Handy–Bessis bounds for the potential −0.5/r − 6r + r² (four dimensions, ℓ = 0)

A particle in four dimensions has H = ½p² + V(r), with V = −0.5/r − 6r + r² and ħ = m = 1. Its angular momentum is ℓ = 0. Bound the lowest level of this sector, E₀.

Bounds, including derived ones, are rounded outwards (lower ones down, upper ones up). Widths and widening factors come from the printed numbers.

The reduced radial function u obeys −0.5u″ + Uu = Eu, with U = 0.375r⁻² − 0.5r⁻¹ − 6r + r², and vanishes at the origin like r^(3/2). The lowest state has no node, so μₜ = ∫rᵗ Gu dr, with G = r^(3/2), are the moments of a positive measure. For a test function Gh, (H − E)Gh = GR with
  R = −0.5h″ − 1.5r⁻¹h′ + (r² − 6r − 0.5r⁻¹ − E)h.
At E = E₀, ∫GRu dr = 0. Taking h = rᵗ gives
  μₜ₊₂ − 6μₜ₊₁ − Eμₜ − 0.5μₜ₋₁ − 0.5t(t + 2)μₜ₋₂ = 0
With μ₀ = 1, in terms of E, μ₁ and μ₋₁,
  μ₂ = E + 6μ₁ + 0.5μ₋₁
  μ₃ = 0.5 + 6E + 36μ₁ + Eμ₁ + 4.5μ₋₁
  μ₄ = 7 + 36E + E² + 216.5μ₁ + 12Eμ₁ + 27μ₋₁ + 0.5Eμ₋₁
  μ₅ = 42 + 217E + 12E² + 1309.5μ₁ + 108Eμ₁ + E²μ₁ + 162.25μ₋₁ + 7.5Eμ₋₁

Their Hankel matrix must be positive, also when weighted by r⁻¹. For instance,
  μ₂ − μ₁² = E + 6μ₁ + 0.5μ₋₁ − μ₁² ≥ 0
  μ₁μ₃ − μ₂² = −E² + 0.5μ₁ − 6Eμ₁ − Eμ₋₁ + Eμ₁² − 1.5μ₁μ₋₁ − 0.25μ₋₁² ≥ 0
Where that fails, some h has R > 0, which the integral above forbids at E₀. At E = −8.9,
  h = r⁴ − 10r³ + 30r² − 40r + 90
  h′ = 4r³ − 30r² + 60r − 40
  h″ = 12r² − 60r + 60
  R = r⁶ − 16r⁵ + 98.9r⁴ − 309.5r³ + 590r² − 836r + 701 + 15r⁻¹
R is positive for r > 0, with minimum 3.2 at r ≈ 2.94. As h > 0 too, the local energy E + R/h exceeds E, and E₀ > −8.9 (Barta).
At E = −8,
  h = r⁶ − 160r⁴ + 1100r³ − 1960r² − 1500r + 3500
  h′ = 6r⁵ − 640r³ + 3300r² − 3920r − 1500
  h″ = 30r⁴ − 1920r² + 6600r − 3920
  R = r⁸ − 6r⁷ − 152r⁶ + 2059.5r⁵ − 9864r⁴ + 19140r³ − 1810r² − 40270r + 36590 + 500r⁻¹
R is positive for r > 0, with minimum 11 at r ≈ 1.94. Here h changes sign at r ≈ 1.39 and 4.52. Kept only where h < 0, so that hR < 0, the test function is a trial state of energy below E, so E₀ < −8.
The table has the best bounds found as more moments are used, each with an exactly checked h. Diagonalization guides the search for E. The interval's width is relative to the first excitation energy in this sector, E₁ − E₀ ≈ 1.41.

moments up to | matrix size | E₀ | width | seconds
r² | 2 | none | — | 0.01
r⁴ | 3 | ≥ −8.94 | — | 0.04
r⁶ | 4 | [−8.73, −7.60] | 0.80 | 0.04
r⁸ | 5 | [−8.53, −8.09] | 0.31 | 0.04
r¹⁰ | 6 | [−8.49, −8.377] | 0.080 | 0.05
r¹² | 7 | [−8.430, −8.391] | 0.028 | 0.06
r¹⁴ | 8 | [−8.429, −8.4162] | 0.0091 | 0.05
r¹⁶ | 9 | [−8.4202, −8.4162] | 0.0028 | 0.06
r²⁰ | 11 | [−8.41939, −8.41907] | 2.3×10⁻⁴ | 0.08
r²⁴ | 13 | [−8.419284, −8.419265] | 1.3×10⁻⁵ | 0.1
r²⁸ | 15 | [−8.4192749, −8.41927368] | 8.7×10⁻⁷ | 0.2
r³² | 17 | [−8.41927398, −8.41927390] | 5.7×10⁻⁸ | 0.3

With moments up to r¹⁰: leaving out the matrix weighted by r⁻¹ widens the interval to [−8.50, −8.23], by a factor of 2.4. Any positive factor may multiply both the measure and the test function, which changes the recursion. With moments up to r¹⁰, and factors scaled to the diagonalized state's size:

factor | E₀ | width
exp(−0.3r) | [−8.461, −8.34] | 0.086
exp(−0.7r) | [−8.449, −8.34] | 0.077
exp(−2r) | [−8.452, −8.31] | 0.10
exp(−0.04r²) | [−8.453, −8.36] | 0.066
exp(−0.1r²) | [−8.430, −8.383] | 0.033
exp(−0.3r²) | [−8.4208, −8.411] | 0.0070

With the factor exp(−0.3r²),
  R = −0.5h″ + (0.6r − 1.5r⁻¹)h′ + (0.82r² − 6r + 1.2 − 0.5r⁻¹ − E)h
  0.82μₜ₊₂ − 6μₜ₊₁ + [0.6(t + 2) − E]μₜ − 0.5μₜ₋₁ − 0.5t(t + 2)μₜ₋₂ = 0
At E = −8.421,
  h = r⁸ − 16r⁷ + 100r⁶ − 331r⁵ + 687.7r⁴ − 861r³ + 695.6r² − 292.3r + 72.66
  h′ = 8r⁷ − 112r⁶ + 600r⁵ − 1655r⁴ + 2750.8r³ − 2583r² + 1391.2r − 292.3
  h″ = 56r⁶ − 672r⁵ + 3000r⁴ − 6620r³ + 8252.4r² − 5166r + 1391.2
  R = 0.82r¹⁰ − 19.12r⁹ + 192.421r⁸ − 1093.056r⁷ + 3840.014r⁶ − 8555.771r⁵ + 11768.7337r⁴ − 8798.117r³ + 1518.5688r² + 2686.1417r − 1937.18814 + 402.12r⁻¹
R is positive for r > 0, with minimum 0.056 at r ≈ 3.18. Also h > 0, so E₀ > −8.421.
At E = −8.4,
  h = r⁶ − 8r⁵ + 19.5r⁴ − 28r³ + 18r² − 14.5r + 6.2
  h′ = 6r⁵ − 40r⁴ + 78r³ − 84r² + 36r − 14.5
  h″ = 30r⁴ − 160r³ + 234r² − 168r + 36
  R = 0.82r⁸ − 12.56r⁷ + 77.19r⁶ − 241.26r⁵ + 396.76r⁴ − 308.84r³ + 66.484r² + 15.9r − 5.23 + 18.65r⁻¹
R is positive for r > 0, with minimum 0.14 at r ≈ 2.57. Here h changes sign at r ≈ 0.589 and 5.16, so E₀ < −8.4.

moments up to | E₀ with this factor | width | seconds
r² | none | — | 0.01
r⁴ | [−8.64, −6.08] | 1.8 | 0.02
r⁶ | [−8.54, −8.25] | 0.21 | 0.03
r⁸ | [−8.456, −8.402] | 0.038 | 0.04
r¹⁰ | [−8.4208, −8.411] | 0.0070 | 0.05
r¹² | [−8.4206, −8.41908] | 0.0011 | 0.06
r¹⁴ | [−8.419312, −8.41909] | 1.6×10⁻⁴ | 0.07
r¹⁶ | [−8.419294, −8.419266] | 2.0×10⁻⁵ | 0.08
r²⁰ | [−8.41927412, −8.41927371] | 2.9×10⁻⁷ | 0.1

Together, these bounds put E₀ in [−8.41927398, −8.41927390].

Let E* be the lowest level for ℓ = 1. With test functions r^(5/2) exp(−0.3r²) h,
  R = −0.5h″ + (0.6r − 2.5r⁻¹)h′ + (0.82r² − 6r + 1.8 − 0.5r⁻¹ − E)h
  0.82μₜ₊₂ − 6μₜ₊₁ + [0.6(t + 3) − E]μₜ − 0.5μₜ₋₁ − 0.5t(t + 4)μₜ₋₂ = 0
  μ₂ = (−90 + 50E + 300μ₁ + 25μ₋₁)/41
  μ₃ = (−25975 + 15000E + 85080μ₁ + 2050Eμ₁ + 12625μ₋₁)/1681
  μ₄ = (−6734700 + 4008000E + 102500E² + 23721025μ₁ + 1230000Eμ₁ + 3633750μ₋₁ + 51250Eμ₋₁)/68921
At E = −8.25,
  h = r⁶ − 17.5r⁵ + 114r⁴ − 358r³ + 626r² − 568r + 223
  h′ = 6r⁵ − 87.5r⁴ + 456r³ − 1074r² + 1252r − 568
  h″ = 30r⁴ − 350r³ + 1368r² − 2148r + 1252
  R = 0.82r⁸ − 20.35r⁷ + 212.13r⁶ − 1206.435r⁵ + 4059.37r⁴ − 8127.31r³ + 8988.36r² − 3941.2r − 1230.85 + 1308.5r⁻¹
R is positive for r > 0, with minimum 0.45 at r ≈ 2.29. Also h > 0, so E* > −8.25.
At E = −8.17,
  h = r⁴ − 10r³ + 33r² − 50r + 29
  h′ = 4r³ − 30r² + 66r − 50
  h″ = 12r² − 60r + 66
  R = 0.82r⁶ − 14.2r⁵ + 99.43r⁴ − 357.2r³ + 681.39r² − 614r + 116.13 + 110.5r⁻¹
R is positive for r > 0, with minimum 0.034 at r ≈ 2.85. Here h changes sign at r ≈ 1.42 and 5.45, so E* < −8.17.
Moments up to r²⁰ put E* in [−8.23149119, −8.23149098], and E* − E₀ in [0.18778271, 0.18778300].